Li₃He¹⁰⁺ as an even chain: a lower bound from the local energy, built term by term

An electron moves around these fixed nuclei, with positions (x, y, z) in bohr:
  1: charge 2 at (0, 0, −2.18)
  2: charge 3 at (0, 0, −0.98)
  3: charge 3 at (0, 0, 0.22)
  4: charge 3 at (0, 0, 1.42)
E is the ground-state energy. In atomic units, without the constant repulsion between the nuclei, H = −∇²/2 + V, where V is the sum over the nuclei of −(charge)/(distance from the nucleus). Write Δ for ∇².
A variational calculation with many Gaussians gives E ≈ −10.62 (computed). The task is to prove a lower bound without a basis set.

Terms that are alike share a coefficient, and are written as sums:
  Σ is over all the nuclei
  Σ_A is over nucleus 1
  Σ_B is over nucleus 2
  Σ_C is over nucleus 3
  Σ_D is over nucleus 4
  Σ_K is over the pair (1, 2), 1.2 apart
  Σ_L is over the pair (2, 3), 1.2 apart
  Σ_M is over the pair (3, 4), 1.2 apart
Inside a sum, a is the electron's distance from the first nucleus and b from the second. So |∇a| = 1 and Δa = 2/a, and c = ∇a·∇b is the cosine of the angle between the directions to the two nuclei. Also r² = x² + y² + z².

The local energy of φ = exp(−S) is
  W = Hφ/φ = V + ΔS/2 − |∇S|²/2.
For any state ψ, integration by parts gives ⟨ψ|H − W|ψ⟩ = ∫|∇ψ − ψ∇φ/φ|²/2 ≥ 0, so E ≥ inf W (Barta's inequality). Here S must be finite inside the region. It may have cusps, but no kink across a surface, which would add a delta function to W. W is concave in the coefficients of S, so optimizing them is a convex problem with one constraint for each configuration, and only a few constraints are active. Adding a multiple of f to S changes W at the rate Δf/2 − ∇S·∇f. It can raise the best bound by at most its coefficient times the sum of these rates, weighted by the active constraints' Lagrange multipliers. Limits are for ε → 0⁺. Where W diverges, the constraint is that its leading coefficient is not negative, and the rates are those of that coefficient. The rates use the printed coefficients. Multipliers and optimized values are only computed. The multipliers add up to 1, apart from those where W diverges, and negligible ones are left out. “Proved” means that W ≥ the bound was verified for all configurations by interval arithmetic on boxes, with 1/r as a coordinate far away, and with each pole bounded through its coefficient. Proved bounds are rounded down, and the gaps and their percentages come from the bounds and E as printed.

Start with S = α Σ_A(a) + β Σ_B(a) + γ Σ_C(a) + δ Σ_D(a), a product of orbitals on all the nuclei. W's poles at the nuclei must not be negative, so α ≥ 2, β ≥ 3, γ ≥ 3 and δ ≥ 3. But far away all the ∇a are parallel, so |∇S|² tends to at least 121, and the best bound is only −121/2. S needs each cusp only near its own nucleus.

Each new term comes from a scan of simple ones, with additive constants sized from the variational calculation. Every candidate in turn is added, with all the coefficients roughly optimized, and one is picked by how close its bound comes to the computed E, with a penalty for a long formula. The other candidates shown are sampled afterwards, favouring those that gain, but leaving out any that beat it or nearly tie. Pairs of the candidates shown are tried too, though some may be skipped. A pair is kept only if it looks clearly better than those tried that include the term picked and have no tiny coefficient. The search also tries dropping a term that it added earlier. These tries are reported only when they are adopted.

Round 1. About 330 candidates are tried for a term ηf, including these:
  f = ln(Σ_A(exp(−2.5a)) + Σ_B(exp(−2.5a)) + 1.5 Σ_C(exp(−2.5a)) + Σ_D(exp(−2.5a))).
  f = ln(Σ(exp(−4a))), for which, with m for the sum, ∇m = Σ((−4 exp(−4a))∇a), Δm = Σ((16 − 8/a) exp(−4a)) and Δf = Δm/m − |∇m|²/m².
  f = Σ_K(1/(0.5 + ab)), Δf = Σ_K(−2a/(b(0.5 + ab)²) − 2b/(a(0.5 + ab)²) − 2c/(0.5 + ab)² + 2a²/(0.5 + ab)³ + 2b²/(0.5 + ab)³ + 4abc/(0.5 + ab)³).
  f = ln(Σ_A(exp(−1.5a)) + Σ_B(exp(−1.5a)) + 2 Σ_C(exp(−1.5a)) + Σ_D(exp(−1.5a))).
  f = Σ_A(1/(0.05 + a²)), Δf = Σ_A(8a²/(0.05 + a²)³ − 6/(0.05 + a²)²).
  f = Σ_L(b/(0.5 + a)), Δf = Σ_L(2/(b(0.5 + a)) − 2b/(a(0.5 + a)²) − 2c/(0.5 + a)² + 2b/(0.5 + a)³).
With all the coefficients optimized again:
  f | best η | bound
  ln(Σ_A(exp(−2.5a)) + Σ_B(exp(−2.5a)) + 1.5 Σ_C(exp(−2.5a)) + Σ_D(exp(−2.5a))) | −1.3 | −10.90
  ln(Σ(exp(−4a))) | −0.66 | −11.88
  Σ_K(1/(0.5 + ab)) | −2.7 | −34.36
  ln(Σ_A(exp(−1.5a)) + Σ_B(exp(−1.5a)) + 2 Σ_C(exp(−1.5a)) + Σ_D(exp(−1.5a))) | −2.7 | −11.46
  Σ_A(1/(0.05 + a²)) | no gain (meaning under about 1% of what is left to gain)
  Σ_L(b/(0.5 + a)) | −1.4 | −25.16
Keep ln(Σ_A(exp(−2.5a)) + Σ_B(exp(−2.5a)) + 1.5 Σ_C(exp(−2.5a)) + Σ_D(exp(−2.5a))), so that S = α Σ_A(a) + β Σ_B(a) + γ Σ_C(a) + δ Σ_D(a) + η ln(Σ_A(exp(−2.5a)) + Σ_B(exp(−2.5a)) + 1.5 Σ_C(exp(−2.5a)) + Σ_D(exp(−2.5a))).
With η = −1.26, δ = 0.4, γ = 0.051, β = 0.22 and α = 0.3, E ≥ −10.91 is proved, which leaves a gap of 0.29 to the computed E.
At the optimum, the active constraints are:
  (1) (0.33, 0, −0.95), 0.33 from nucleus 2: multiplier 0.77
  (2) (0.4, 0, 0.39), 0.43 from nucleus 3: multiplier 0.19
  (3) (0, 0, −1.09), 0.11 from nucleus 2: multiplier 0.04
  (4) (ε, 0, 0.22), on nucleus 3: εW → γ − 2.34η − 3 (to three digits), multiplier 0.3

Round 2. About 320 candidates are tried for a term ζf, including these:
  f = ln(5 Σ_A(exp(−2.5a)) + Σ_B(exp(−2.5a)) + Σ_C(exp(−2.5a)) + Σ_D(exp(−2.5a))).
  f = Σ_L((a − b)²), Δf = Σ_L(12 − 4a/b − 4b/a − 4c).
  f = ln(5 Σ_A(exp(−1.5a)) + Σ_B(exp(−1.5a)) + Σ_C(exp(−1.5a)) + Σ_D(exp(−1.5a))).
  f = ln(Σ_A(exp(−2.5a)) + Σ_B(exp(−2.5a)) + Σ_C(exp(−2.5a)) + 0.2 Σ_D(exp(−2.5a))).
  f = ln(0.03 Σ_A(exp(−6a)) + Σ_B(exp(−6a)) + Σ_C(exp(−6a)) + Σ_D(exp(−6a))).
  f = Σ_M(ln(0.05 + ab)), Δf = Σ_M(2a/(b(0.05 + ab)) + 2b/(a(0.05 + ab)) + 2c/(0.05 + ab) − a²/(0.05 + ab)² − b²/(0.05 + ab)² − 2abc/(0.05 + ab)²).
With all the coefficients optimized again:
  f | rates at (1), (2), (3), (4) | weighted sum | best ζ | bound
  ln(5 Σ_A(exp(−2.5a)) + Σ_B(exp(−2.5a)) + Σ_C(exp(−2.5a)) + Σ_D(exp(−2.5a))) | 1.17, 2.46, −10.3, −2.25 | 0.28 | 0.21 | −10.853
  Σ_L((a − b)²) | 1.5, 0.087, −20, −2.4 | −0.35 | −0.030 | −10.896
  ln(5 Σ_A(exp(−1.5a)) + Σ_B(exp(−1.5a)) + Σ_C(exp(−1.5a)) + Σ_D(exp(−1.5a))) | 0.56, 1.4, −5.4, −1.0 | 0.18 | 0.14 | −10.880
  ln(Σ_A(exp(−2.5a)) + Σ_B(exp(−2.5a)) + Σ_C(exp(−2.5a)) + 0.2 Σ_D(exp(−2.5a))) | 0.70, 2.3, −13, −2.4 | −0.26 | −0.63 | −10.825
  ln(0.03 Σ_A(exp(−6a)) + Σ_B(exp(−6a)) + Σ_C(exp(−6a)) + Σ_D(exp(−6a))) | 0.039, 5.2, −36, −6.0 | −2.2 | −0.0068 | −10.887
  Σ_M(ln(0.05 + ab)) | −0.51, −3.5, −3.1, 24 | 6.0 | 0.0082 | −10.896
Keep ln(Σ_A(exp(−2.5a)) + Σ_B(exp(−2.5a)) + Σ_C(exp(−2.5a)) + 0.2 Σ_D(exp(−2.5a))), so that S = α Σ_A(a) + β Σ_B(a) + γ Σ_C(a) + δ Σ_D(a) + η ln(Σ_A(exp(−2.5a)) + Σ_B(exp(−2.5a)) + 1.5 Σ_C(exp(−2.5a)) + Σ_D(exp(−2.5a))) + ζ ln(Σ_A(exp(−2.5a)) + Σ_B(exp(−2.5a)) + Σ_C(exp(−2.5a)) + 0.2 Σ_D(exp(−2.5a))).
With ζ = −0.6, η = −0.67, δ = 0.34, γ = 0.02, β = 0.24 and α = 0.18, E ≥ −10.84 is proved, which leaves a gap of 0.22.
At the optimum, the active constraints are:
  (1) (0.41, 0, 0.29), 0.42 from nucleus 3: multiplier 0.58
  (2) (0.301, 0, −0.322), 0.62 from nucleus 3: multiplier 0.33
  (3) (0.09, 0, −1.15), 0.19 from nucleus 2: multiplier 0.07
  (4) (0, 0, 1.61), 0.19 from nucleus 4: multiplier 0.02
  (5) (ε, 0, 0.22), on nucleus 3: εW → γ − 2.34η − 2.35ζ − 3 (to three digits), multiplier 0.53

Round 3. About 320 candidates are tried for a term κf, including these:
  f = Σ_M((a − b)⁴), Δf = Σ_M(8(a − b)³/a − 8(a − b)³/b + 24(1 − c)(a − b)²).
  f = ln(5 Σ_A(exp(−3a)) + Σ_B(exp(−3a)) + Σ_C(exp(−3a)) + Σ_D(exp(−3a))).
  f = Σ_L(ab/(a + b)), Δf = Σ_L(2a/(b(a + b)) + 2b/(a(a + b)) + 2c/(a + b) − 2a(2 + c)/(a + b)² − 2b(2 + c)/(a + b)² + 4ab(1 + c)/(a + b)³).
  f = ln(0.05 + r²), Δf = 6/(0.05 + r²) − 4r²/(0.05 + r²)².
  f = z/(0.2 + r²)², Δf = 24r²z/(0.2 + r²)⁴ − 20z/(0.2 + r²)³.
  f = Σ_M(a/(a + b)), Δf = Σ_M(2/(a(a + b)) − 2(2 + c)/(a + b)² − 2a/(b(a + b)²) + 4a(1 + c)/(a + b)³).
With all the coefficients optimized again:
  f | rates at (1), (2), (3), (4), (5) | weighted sum | best κ | bound
  Σ_M((a − b)⁴) | 8.3, −2.7, −2.1, −31, −6.9 | −0.50 | no gain
  ln(5 Σ_A(exp(−3a)) + Σ_B(exp(−3a)) + Σ_C(exp(−3a)) + Σ_D(exp(−3a))) | 2.8, 1.5, −4.1, −3.6, −2.8 | 0.28 | 0.27 | −10.776
  Σ_L(ab/(a + b)) | −0.75, −0.23, 1.3, −1.8, 1.0 | 0.074 | no gain
  ln(0.05 + r²) | −5.2, 0.43, −3.8, −4.4, 0 | −3.2 | −0.0037 | −10.816
  z/(0.2 + r²)² | 4.8, 11, −3.0, 1.5, 0 | 6.2 | 0.0017 | −10.822
  Σ_M(a/(a + b)) | −0.62, −0.023, −0.16, −0.37, 0.83 | 0.054 | no gain
Keep ln(5 Σ_A(exp(−3a)) + Σ_B(exp(−3a)) + Σ_C(exp(−3a)) + Σ_D(exp(−3a))), so that S = α Σ_A(a) + β Σ_B(a) + γ Σ_C(a) + δ Σ_D(a) + η ln(Σ_A(exp(−2.5a)) + Σ_B(exp(−2.5a)) + 1.5 Σ_C(exp(−2.5a)) + Σ_D(exp(−2.5a))) + ζ ln(Σ_A(exp(−2.5a)) + Σ_B(exp(−2.5a)) + Σ_C(exp(−2.5a)) + 0.2 Σ_D(exp(−2.5a))) + κ ln(5 Σ_A(exp(−3a)) + Σ_B(exp(−3a)) + Σ_C(exp(−3a)) + Σ_D(exp(−3a))).
With κ = 0.27, ζ = −0.5, η = −1.084, δ = 0.34, γ = 0.052, β = 0.158 and α = 0.225, E ≥ −10.781 is proved, which leaves a gap of 0.16.
At the optimum, the active constraints are:
  (1) (0.36, 0, 0.19), 0.36 from nucleus 3: multiplier 0.644
  (2) (0.27, 0, −0.65), 0.43 from nucleus 2: multiplier 0.22
  (3) (0.16, 0, −1.3), 0.36 from nucleus 2: multiplier 0.08
  (4) (0, 0, 1.61), 0.19 from nucleus 4: multiplier 0.05
  (5) (0, 0, −1.04), 0.060 from nucleus 2: multiplier 0.006
  (6) (ε, 0, 0.22), on nucleus 3: εW → γ − 2.34η − 2.35ζ − 2.83κ − 3 (to three digits), multiplier 0.27

Round 4. About 310 candidates are tried for a term νf, including these:
  f = Σ_M(ln(a + b)), Δf = Σ_M(2/(a(a + b)) + 2/(b(a + b)) − 2(1 + c)/(a + b)²).
  f = √(0.2 + r²), Δf = 3/√(0.2 + r²) − r²/((0.2 + r²)√(0.2 + r²)).
  f = ln(Σ_A(exp(−2.5a)) + Σ_B(exp(−2.5a)) + Σ_C(exp(−2.5a)) + 30 Σ_D(exp(−2.5a))).
  f = √(0.5 + r²), Δf = 3/√(0.5 + r²) − r²/((0.5 + r²)√(0.5 + r²)).
  f = Σ_L(ln(0.2 + (a − b)²)), Δf = Σ_L(4(a − b)/(a(0.2 + (a − b)²)) − 4(a − b)/(b(0.2 + (a − b)²)) + 4(1 − c)/(0.2 + (a − b)²) + 8(a − b)²(c − 1)/(0.2 + (a − b)²)²).
With all the coefficients optimized again:
  f | rates at (1), (2), (3), (4), (5), (6) | weighted sum | best ν | bound
  Σ_M(ln(a + b)) | −0.78, 0.53, −1.1, −2.0, −1.6, 0.83 | −0.36 | −0.18 | −10.735
  √(0.2 + r²) | 0.29, 1.4, −1.7, −3.2, −2.0, 0 | 0.19 | 0.063 | −10.772
  ln(Σ_A(exp(−2.5a)) + Σ_B(exp(−2.5a)) + Σ_C(exp(−2.5a)) + 30 Σ_D(exp(−2.5a))) | 1.4, 0.59, 0.73, −3.3, −27, −0.98 | 0.50 | 0.052 | −10.755
  √(0.5 + r²) | 0.34, 1.2, −1.5, −3.0, −1.8, 0 | 0.20 | 0.20 | −10.766
  Σ_L(ln(0.2 + (a − b)²)) | −0.45, 0.90, −2.9, −0.49, −23, −1.5 | −0.89 | −0.0032 | −10.774
Keep Σ_M(ln(a + b)), so that S = α Σ_A(a) + β Σ_B(a) + γ Σ_C(a) + δ Σ_D(a) + η ln(Σ_A(exp(−2.5a)) + Σ_B(exp(−2.5a)) + 1.5 Σ_C(exp(−2.5a)) + Σ_D(exp(−2.5a))) + ζ ln(Σ_A(exp(−2.5a)) + Σ_B(exp(−2.5a)) + Σ_C(exp(−2.5a)) + 0.2 Σ_D(exp(−2.5a))) + κ ln(5 Σ_A(exp(−3a)) + Σ_B(exp(−3a)) + Σ_C(exp(−3a)) + Σ_D(exp(−3a))) + ν Σ_M(ln(a + b)).
With ν = −0.18, κ = 0.29, ζ = −0.72, η = −0.923, δ = 0.44, γ = 0.12, β = 0.064 and α = 0.307, E ≥ −10.74 is proved, which leaves a gap of 0.12.

So far, S = 0.307 Σ_A(a) + 0.064 Σ_B(a) + 0.12 Σ_C(a) + 0.44 Σ_D(a) − 0.923 ln(Σ_A(exp(−2.5a)) + Σ_B(exp(−2.5a)) + 1.5 Σ_C(exp(−2.5a)) + Σ_D(exp(−2.5a))) − 0.72 ln(Σ_A(exp(−2.5a)) + Σ_B(exp(−2.5a)) + Σ_C(exp(−2.5a)) + 0.2 Σ_D(exp(−2.5a))) + 0.29 ln(5 Σ_A(exp(−3a)) + Σ_B(exp(−3a)) + Σ_C(exp(−3a)) + Σ_D(exp(−3a))) − 0.18 Σ_M(ln(a + b))
gives E ≥ −10.74. The gap is 1.1% of the binding energy, −E.

The search went further. Those steps are left out, as each gained little or was not proved, but they did lead to a better bound. The best one proved is E ≥ −10.712, which leaves a gap of 0.092, and comes from
  S = 0.213 Σ_A(a) + 0.1603 Σ_B(a) + 0.19 Σ_C(a) + 0.57 Σ_D(a) − 0.899 ln(Σ_A(exp(−2.5a)) + Σ_B(exp(−2.5a)) + 1.5 Σ_C(exp(−2.5a)) + Σ_D(exp(−2.5a))) − 0.79 ln(Σ_A(exp(−2.5a)) + Σ_B(exp(−2.5a)) + Σ_C(exp(−2.5a)) + 0.2 Σ_D(exp(−2.5a))) + 0.32 ln(5 Σ_A(exp(−3a)) + Σ_B(exp(−3a)) + Σ_C(exp(−3a)) + Σ_D(exp(−3a))) − 0.57 Σ_M(ln(a + b)) − 0.33 Σ_M(1/(a + b)) + 0.1 Σ_K(ln(0.5 + (a − b)²)).